Quantum Max Cut on a graph with 13 vertices and 26 edges

On 13 qubits, hᵢⱼ = (1 − SWAPᵢⱼ)/2 projects on a singlet. Bound the top eigenvalue λ of Σ hᵢⱼ over the 26 edges 1–2, 1–4, 1–7, 2–3, 2–9, 2–12, 3–4, 3–5, 3–7, 4–5, 4–9, 5–6, 5–8, 5–10, 6–7, 6–11, 6–13, 7–8, 8–9, 8–12, 9–10, 9–13, 10–11, 10–13, 11–12, 12–13.

Bounds are rounded outwards (lower ones down, upper ones up). Percentages come from the printed bounds, and the share of λ that the matching achieves is rounded down.

Any state's score bounds λ from below. A maximum cut, {1,3,6,8,9,10,12} | {2,4,5,7,11,13}, misses 4–5, 8–9, 8–12, 9–10, and scores 22/2 as a product state. Singlets on the matching 2–12, 3–7, 4–9, 5–8, 6–13, 10–11 leave 1/4 on the other edges, and score 6 + 20/4 = 11.

From above, a star of d edges has Σh ≤ (d+1)/2, so the positive parts of 2⟨h⟩ − 1 form a fractional matching. Its dual, yᵢ + yⱼ ≥ 1 with y = 1/2 on every vertex, gives λ ≤ (26 + 6.5)/2 = 16.25.

Squares of Hermitian operators are nonnegative, and expand by h² = h and {hᵢⱼ, hᵢₖ} = (hᵢⱼ + hᵢₖ − hⱼₖ)/2. Images are under (1 11)(2 6)(3 13)(4 10)(5 9)(7 12).
  (2 − (h₁,₂ + h₁,₄ + h₁,₇))² = 4 − 2(h₁,₂ + h₁,₄ + h₁,₇) − 0.5(h₂,₄ + h₂,₇ + h₄,₇), weight 66, 2 images
  (5 − 2(h₁,₂ + h₂,₃ + h₂,₉ + h₂,₁₂))² = 25 − 10(h₁,₂ + h₂,₃ + h₂,₉ + h₂,₁₂) − 2(h₁,₃ + h₁,₉ + h₁,₁₂ + h₃,₉ + h₃,₁₂ + h₉,₁₂), weight 19, 2 images
  (6 − 3(h₂,₃ + h₃,₇) − 2(h₃,₄ + h₃,₅))² = 36 − 16.5(h₂,₃ + h₃,₇) − 12(h₃,₄ + h₃,₅) − 3(h₂,₄ + h₂,₅ + h₄,₇ + h₅,₇) − 4.5h₂,₇ − 2h₄,₅, weight 8, 2 images
  (8 − 4h₁,₄ − 3(h₃,₄ + h₄,₅ + h₄,₉))² = 64 − 30h₁,₄ − 24(h₃,₄ + h₄,₅ + h₄,₉) − 6(h₁,₃ + h₁,₅ + h₁,₉) − 4.5(h₃,₅ + h₃,₉ + h₅,₉), weight 6, 2 images
  (7 − 3(h₁,₇ + h₃,₇ + h₇,₈) − 2h₆,₇)² = 49 − 21(h₁,₇ + h₃,₇ + h₇,₈) − 15h₆,₇ − 4.5(h₁,₃ + h₁,₈ + h₃,₈) − 3(h₁,₆ + h₃,₆ + h₆,₈), weight 9, 2 images
  (6 − 3(h₅,₈ + h₈,₉) − 2(h₇,₈ + h₈,₁₂))² = 36 − 16.5(h₅,₈ + h₈,₉) − 12(h₇,₈ + h₈,₁₂) − 3(h₅,₇ + h₅,₁₂ + h₇,₉ + h₉,₁₂) − 4.5h₅,₉ − 2h₇,₁₂, weight 11
  (9 − 3(h₂,₉ + h₈,₉ + h₉,₁₃) − 4h₄,₉ − 2h₉,₁₀)² = 81 − 27(h₂,₉ + h₈,₉ + h₉,₁₃) − 34h₄,₉ − 19h₉,₁₀ − 6(h₂,₄ + h₄,₈ + h₄,₁₃) − 4.5(h₂,₈ + h₂,₁₃ + h₈,₁₃) − 3(h₂,₁₀ + h₈,₁₀ + h₁₀,₁₃) − 4h₄,₁₀, weight 5, 2 images
  (3 − 2(h₃,₄ + h₃,₅ + h₄,₅))² = 9 − 6(h₃,₄ + h₃,₅ + h₄,₅), weight 11, 2 images
The weighted sum is ≥ 0, with constant 2×66×4 + 2×19×25 + 2×8×36 + 2×6×64 + 2×9×49 + 11×36 + 2×5×81 + 2×11×9 = 5108. Dropping non-edges, each coefficient of −h should reach 321:
  1–2, 6–11: 66×2 + 19×10 = 322
  1–4, 10–11: 66×2 + 6×30 = 312, short by 9 each
  1–7, 11–12: 66×2 + 9×21 = 321
  2–3, 6–13: 19×10 + 8×16.5 = 322
  2–9, 5–6: 19×10 + 5×27 = 325
  2–12, 6–7: 19×10 + 9×15 = 325
  3–4, 10–13: 8×12 + 6×24 + 5×3 + 11×6 = 321
  3–5, 9–13: 8×12 + 6×4.5 + 5×27 + 11×6 = 324
  3–7, 12–13: 8×16.5 + 9×21 = 321
  4–5, 9–10: 8×2 + 6×24 + 5×19 + 11×6 = 321
  4–9, 5–10: 6×24 + 5×34 = 314, short by 7 each
  5–8, 8–9: 11×16.5 + 5×27 = 316.5, short by 4.5 each
  7–8, 8–12: 9×21 + 11×12 = 321
Since h ≤ 1, λ ≤ (5108 + 41)/321 < 16.0405.

Diagonalization certifies 14.2125 ≤ λ ≤ 14.2126. Measured from the lower end, the stars are 14% off and these squares 13%. At level k of a hierarchy, a semidefinite program finds the best sum of squares of degree-k polynomials in Paulis or swaps:
  Pauli level 1 (42 moments): λ ≤ 21.4795, 51% off
  swap level 1 (1137 moments, 0.6 s): λ ≤ 14.7801, 4.0% off
  Pauli level 2 (1137 moments, 1 s): λ ≤ 14.5545, 2.4% off

Uncertified ⟨h⟩ at swap level 1 (in brackets, the top eigenstate), for one edge of each symmetry class: 0.65 (0.64) on 1–2, 0.68 (0.60) on 1–4, 0.56 (0.63) on 1–7, 0.61 (0.55) on 2–3, 0.54 (0.59) on 2–9, 0.57 (0.52) on 2–12, 0.53 (0.49) on 3–4, 0.45 (0.46) on 3–5, 0.68 (0.70) on 3–7, 0.39 (0.33) on 4–5, 0.63 (0.67) on 4–9, 0.61 (0.53) on 5–8, 0.49 (0.38) on 7–8. The relaxation puts 24.341 on the 78 pairs within {1…13}, where a total spin ≥ 1/2 allows (13 − 1)(13 + 3)/8 = 24. That constraint alone gives 14.6404, closing 25% of the gap.

By the printed squares alone, the matching achieves 11/16.0405 ≥ 68.5% of λ. With an integral matching the star formula would read (26 + 6)/2 = 16, which the squares miss but diagonalization confirms.